Delsarte–Yudin and Cohn–Woo three-point bounds for 67 particles on the sphere S⁷ with the logarithmic repulsion −ln r

N = 67 classical particles lie on the unit sphere in ℝ⁸, and r is the chord between two. The energy E sums −ln r over all 2211 pairs, and E₀ is its minimum.

Bounds are rounded outwards (lower ones down, upper ones up). The percentages that pairs and triples leave or close come from the printed bounds.

With t = x·y = 1 − r²/2, a pair has f(t) = −½ ln(2 − 2t). The zonal polynomials of S⁷ are P₁ = t, P₂ = (8t² − 1)/7, P₃ = (10t³ − 3t)/7, P₄ = (40t⁴ − 20t² + 1)/21, P₅ = (56t⁵ − 40t³ + 5t)/21, … By the addition theorem, each structure factor S_k = 1 + (2/67) Σ_pairs P_k(t) is a sum of squares. For h = Σ c_k P_k,
E = 2244.5 c₀ − 33.5 h(1) + Σ_pairs (f − h) + 33.5 Σ_(k≥1) c_k S_k,
so E₀ ≥ 2244.5 c₀ − 33.5 h(1) if h ≤ f and c₁, c₂, … ≥ 0.

Where should h touch f? The uniform moments are ⟨t^j⟩ = 0, 1/8, 0, 3/80, 0, … If S₁ to S_m vanished, a particle's 66 partners would have Σ t^j = 67⟨t^j⟩ − 1 = −1, 59/8, −1, 121/80, −1, … up to j = m. Rule m, the Gauss or Radau quadrature for these sums, puts w partners at each root t of a polynomial. As f's derivatives are nonnegative, its Hermite interpolant there is an h ≤ f. Each has c_k ≥ 0, and proves E₀ ≥ 33.5 Σ w f. The last column is the rule's own 1 + Σ w P_(m+1)(t), which no real configuration can make negative. All entries are calculated from the unrounded t and w.
m | polynomial | t (w) | f(t) | lower bound | S_(m+1)
1 | 66t + 1 | −0.015 (66) | −0.3541 | −782.9 | −8.4
2 | (t + 1)(520t − 51) | −1 (6.81), 0.098 (59.19) | −0.6931, −0.2950 | −743.0 | −8.2
3 | 464t² + 56t − 51 | −0.397 (28.57), 0.277 (37.43) | −0.5139, −0.1847 | −723.40 | −1.1
4 | (t + 1)(510t² + 10t − 51) | −1 (0.86), −0.326 (31.79), 0.307 (33.36) | −0.6931, −0.4877, −0.1635 | −721.989 | 0.31
At m = 5, 230t³ + 280t² − 13t − 28 has a root outside (−1, 1). Rule 4 has S₆ = 3.4, S₇ = 0.023, S₈ = 1.0, S₉ = 0.20, S₁₀ = 2.2, and nothing negative up to k = 18, so by duality those degrees add nothing.

For an explicit h of degree 4, round the nodes to −1, −0.3, −0.3, 0.3, 0.3 (doubled where h is tangent). Calculated unrounded and shown to 6 decimals, f's divided differences are
order 0: −0.693147, −0.477756, −0.477756, −0.168236, −0.168236
order 1: 0.307702, 0.384615, 0.515866, 0.714286
order 2: 0.109876, 0.218751, 0.3307
order 3: 0.08375, 0.186581
order 4: 0.079101
h = −0.693147 + 0.307702(t + 1) + 0.109876(t + 1)(t + 0.3) + 0.08375(t + 1)(t + 0.3)² + 0.079101(t + 1)(t + 0.3)²(t − 0.3)
= −0.34708 + 0.499074t + 0.260487t² + 0.186581t³ + 0.079101t⁴
= −0.311553 + 0.555048 P₁ + 0.262533 P₂ + 0.130607 P₃ + 0.041528 P₄.
Here f − h = (t + 1)(t + 0.3)²(t − 0.3)² f⁽⁵⁾(ξ)/120 ≥ 0, h(1) = 0.67816 and E₀ ≥ −722.00.

Could real particles follow rule 4? Call its shells A, B, C. The polynomials ℓ_a = Σ ℓ_ak P_k that are 1 on shell a and 0 on the others are 0.0284 + 0.0223 P₁ + 0.9939 P₂, 0.4259 − 1.6264 P₁ − 2.0522 P₂, 0.5457 + 1.6041 P₁ + 1.0584 P₂. Sums of their products would be uniform averages, so a pair in shell c, at t, would carry 67 Σ ℓ_ak ℓ_bk P_k(t)/n_k − ℓ_a(1)δ_bc − ℓ_b(1)δ_ac triangles with the other sides a and b, where n_k = 1, 8, 35 counts harmonics. The table uses the unrounded t and ℓ, and takes each triangle on one of its sides.
ab on c | Gram determinant | count
AA on A | −4 | −0.148
AB on A | −1.759 | 0.462
AC on A | −0.481 | −0.456
BB on A | −0.426 | −1.939
BC on A | −0.0004 | 33.263
CC on A | −0.376 | 0.549
BB on B | 0.611 | 11.26
BC on B | 0.758 | 19.579
CC on B | 0.644 | 12.879
CC on C | 0.776 | 20.069
The count is negative for AA on A, AC on A and BB on A. The count is positive, although a negative determinant forbids the triangle, for AB on A, BC on A and CC on A.

For three distinct particles x, y, z let u = x·y, v = x·z, p = y·z − uv and q = (1 − u²)(1 − v²). The zonal polynomials of the azimuths about x become Q₀ = 1, Q₁ = p, Q₂ = (7p² − q)/6, Q₃ = (3p³ − pq)/2, Q₄ = (33p⁴ − 18p²q + q²)/16, Q₅ = (143p⁵ − 110p³q + 15pq²)/48, … Averaged over triples, M_k[i, j] = 65⟨u^i v^j Q_k⟩ + ⟨u^(i+j) (1 − u²)^k⟩ is positive semidefinite, by the same addition theorem, and the Gram determinant requires q ≥ p². A semidefinite program adds this up to total degree D, and interval arithmetic verifies its bound.
D | moments | nearest shells t (w) with w > 0.06, uncertified | lower bound | seconds
8 | 40 | −1 (0.8), −0.9 (0.1), −0.33 (31.8), 0.31 (33.3) | −721.957 | 0.5
10 | 66 | −1 (0.7), −0.87 (0.3), −0.33 (30), −0.2 (1.9), 0.31 (33) | −721.918 | 0.5
12 | 101 | …, −0.75 (0.2), −0.55 (1.2), −0.31 (30.7), 0.15 (0.9), 0.31 (32.2) | −721.895 | 6.3
14 | 146 | …, −0.59 (0.9), −0.32 (30.6), −0.12 (0.6), 0.17 (1.4), 0.31 (31.7) | −721.878 | 19
16 | 203 | …, −0.41 (1.3), −0.31 (30), 0.14 (0.5), 0.25 (2.5), 0.31 (30.1) | −721.876 | 16

The best of 1000 numerical descents has, numerically, 13 kinds of site, with t from −0.999 to 0.452. Its verified energy gives −721.876 ≤ E₀ ≤ −721.546. Random positions average −681.73, so the correlation energy (the amount that the upper bound saves) is 39.82. Pairs alone leave 1.1% of the correlation energy. Triples close 7.2% of that at D = 8, 16.0% at D = 10, 21.2% at D = 12, 25.1% at D = 14 and 25.5% at D = 16, leaving 0.83%.

At D = 10 the gain over pairs (uncertified) falls to 89% without M₀, 16% without M₁, 37% without M₂ and 28% without M₃. It stays above 95% without any one of q ≥ p², M₄ and M₅. At D = 16, S₁ to S₆ are 0, 0.00017, 0, 0.038, 0.35, 3.2 in the relaxed optimum (where 0 means under 10⁻⁴) and 0, 0.0029, 0.0044, 0.062, 0.63, 2.7 in the trial. On the trial, the certificate's slack comes from M₃ (32%), penalized triangles (29%), M₂ (22%), M₄ (10%) and smaller terms (7%). No pair's slack can exceed the gap, so interval bounds on it show that a ground state has every r ≥ 0.17.